Casimir bounds for Cr₁₀ as a sawtooth ring of 5 triangles

All 10 sites are Cr³⁺ (s = 3/2). H = Σ J Sᵢ·Sⱼ over 15 bonds (model values, cm⁻¹):
J = 20 on 1–2, 1–10, 2–3, 3–4, 4–5, 5–6, 6–7, 7–8, 8–9, 9–10
J = 6 on 1–3, 1–9, 3–5, 5–7, 7–9
Bound E₀, the lowest of its 1,048,576 energies, by splitting H into solvable pieces.

Bounds are rounded outwards (lower ones down, upper ones up). Gaps, the slack and its shares come from the printed numbers.

If H is a sum of pieces, E₀ is at least the sum of their lowest eigenvalues. S(A) sums the spins on the sites A, so S(A)² = Σ s(s+1) + 2Σ Sᵢ·Sⱼ. Two such spins of sizes a and b, coupled to c (written a ⊗ b → c), have S(A)·S(B) = [c(c+1) − a(a+1) − b(b+1)]/2. Images are under the 10 symmetries generated by (2 10)(3 9)(4 8)(5 7) and (1 3)(4 10)(5 9)(6 8).

Minimizing each bond, E₀ ≥ −10×20×(3/2)×(3/2 + 1) − 5×6×(3/2)×(3/2 + 1) = −862.5. That would need S₁·S(2,3,9,10) = −4×3.75 = −15, below its minimum −10.5.

A star is a site with some of its neighbours. A linear program shares the couplings among stars:
  3 S₁·S(2,3,9,10) ≥ −3×(3/2)×(6 + 1) = −31.5; likewise S₃·S(1,2,4,5), S₅·S(3,4,6,7), S₇·S(5,6,8,9) and S₉·S(1,7,8,10)
  17 S₁·S(2,10) ≥ −17×(3/2)×(3 + 1) = −102; likewise S₃·S(2,4), S₅·S(4,6), S₇·S(6,8) and S₉·S(8,10)
Pairs in several pieces get their full J: 17 + 3 = 20 on 1–2; 2×3 = 6 on 1–3 (and pairs equivalent by symmetry). So E₀ ≥ −5×31.5 − 5×102 = −667.5. No weights do better: ⟨Sᵢ·Sⱼ⟩ = −3 on 1–2, 1–10, 2–3, 3–4, 4–5, 5–6, 6–7, 7–8, 8–9, 9–10; −2.25 on 1–3, 1–9, 3–5, 5–7, 7–9 obeys all such inequalities at this energy. But it makes S(1,2,3)² = 11.25 + 2×(−2×3 − 2.25) = −5.25, below its minimum 0.75.

Adding triangles:
  14 S₁·S(2,10) ≥ −14×(3/2)×(3 + 1) = −84; likewise S₃·S(2,4), S₅·S(4,6), S₇·S(6,8) and S₉·S(8,10)
  3 S(1,2,3)² ≥ 3×(1/2)×(3/2) = 2.25; likewise S(1,9,10)², S(3,4,5)², S(5,6,7)² and S(7,8,9)²
Pairs in several pieces get their full J: 14 + 6 = 20 on 1–2 (and pairs equivalent by symmetry). Subtract the squares' s(s+1) terms, 45×3.75 = 168.75. So E₀ ≥ −5×84 + 5×2.25 − 168.75 = −577.5.

S(A)², S(B)² and S(A)·S(B) commute, so mixed pieces are solvable too, bonded or not:
  20 S₂·S(1,3) + 3 S(1,3)² is least at 3/2 ⊗ 3 → 3/2: 20×(−6) + 3×12 = −84 [5 images]
Subtract the squares' s(s+1) terms, 30×3.75 = 112.5. So E₀ ≥ −5×84 − 112.5 = −532.5.

Any state's mean energy bounds E₀ from above. A collinear state with 2, 4, 6, 8, 10 down frustrates 1–3, 1–9, 3–5, 5–7, 7–9 and gives −10×45 + 5×13.5 = −382.5. In a coupled state Sᵢ acts as gᵢS(A) (projection theorem), with g = 1 at first. Joining A to B adds the energy K times the product S(A)·S(B), where K = Σ J gᵢgⱼ over the bonds between them:
  Align S(3,5) to 3: g = 1/2, inner bonds 6×2.25 = 13.5.
  Align S(6,8) to 3: g = 1/2.
  S(3,5) with S₄, 3 ⊗ 3/2 → 3/2: product (3.75 − 12 − 3.75)/2 = −6, K = 2×20×(1/2) = 20, energy −120; g scales by (12 − 6)/3.75 = 8/5 and −3/5.
  S(6,8) with S₇, 3 ⊗ 3/2 → 3/2: product (3.75 − 12 − 3.75)/2 = −6, K = 2×20×(1/2) = 20, energy −120; g scales by (12 − 6)/3.75 = 8/5 and −3/5.
  S(6,7,8) with S₁₀, 3/2 ⊗ 3/2 → 3: product (12 − 3.75 − 3.75)/2 = 2.25, K = 0, energy 0; g scales by 1/2 and 1/2.
  S(6,7,8,10) with S₉, 3 ⊗ 3/2 → 3/2: product (3.75 − 12 − 3.75)/2 = −6, K = 6×(−3/10) + 20×(2/5) + 20×(1/2) = 16.2, energy −97.2; g scales by (12 − 6)/3.75 = 8/5 and −3/5.
  S₁ with S(3,4,5), 3/2 ⊗ 3/2 → 3: product (12 − 3.75 − 3.75)/2 = 2.25, K = 6×(4/5) = 4.8, energy 10.8; g scales by 1/2 and 1/2.
  S(1,3,4,5) with S(6…10), 3 ⊗ 3/2 → 3/2: product (3.75 − 12 − 3.75)/2 = −6, K = 6×(−3/5)×(1/2) + 20×(1/2)×(4/5) + 20×(2/5)×(16/25) + 6×(−12/25)×(2/5) = 10.168, energy −61.008; g scales by (12 − 6)/3.75 = 8/5 and −3/5.
  S(1,3…10) with S₂, 3/2 ⊗ 3/2 → 0: product (0 − 3.75 − 3.75)/2 = −3.75, K = 20×(4/5) + 20×(16/25) = 28.8, energy −108.
So E₀ ≤ 13.5 − 2×120 − 97.2 + 10.8 − 61.008 − 108 = −481.908, with S = 0.

method | certified E₀ | relative gap to −514.66
15 bonds | ≥ −862.50 | 68%
+ 60 stars | ≥ −667.50 | 30%
+ 5 triangles | ≥ −577.50 | 12%
5 pieces as above | ≥ −532.50 | 3.5%
SDP, ⟨O†O⟩ ≥ 0 for O linear in the spins (7 moments, <0.1 s) | ≥ −637.51 | 24%
SDP, O quadratic (128 moments, 0.1 s) | ≥ −519.63 | 0.97%
collinear | ≤ −382.50 | 26%
coupled | ≤ −481.90 | 6.4%
matrix-product state (80 multiplets kept, S = 0, 1 s) | ≤ −514.66 | 0

Uncertified ⟨Sᵢ·Sⱼ⟩, averaged over images, in the matrix-product state (coupled state in brackets): −2.84 (−2.67) on 1–2, 1.76 (1.76) on 1–3. The last split's slack, −514.66 + 532.5 = 17.84, divides among its pieces by how far their means in that state (from unrounded correlations) exceed their minima:
piece | mean | minimum | share with images
20 S₂·S(1,3) + 3 S(1,3)² | −80.43 | −84 | 100%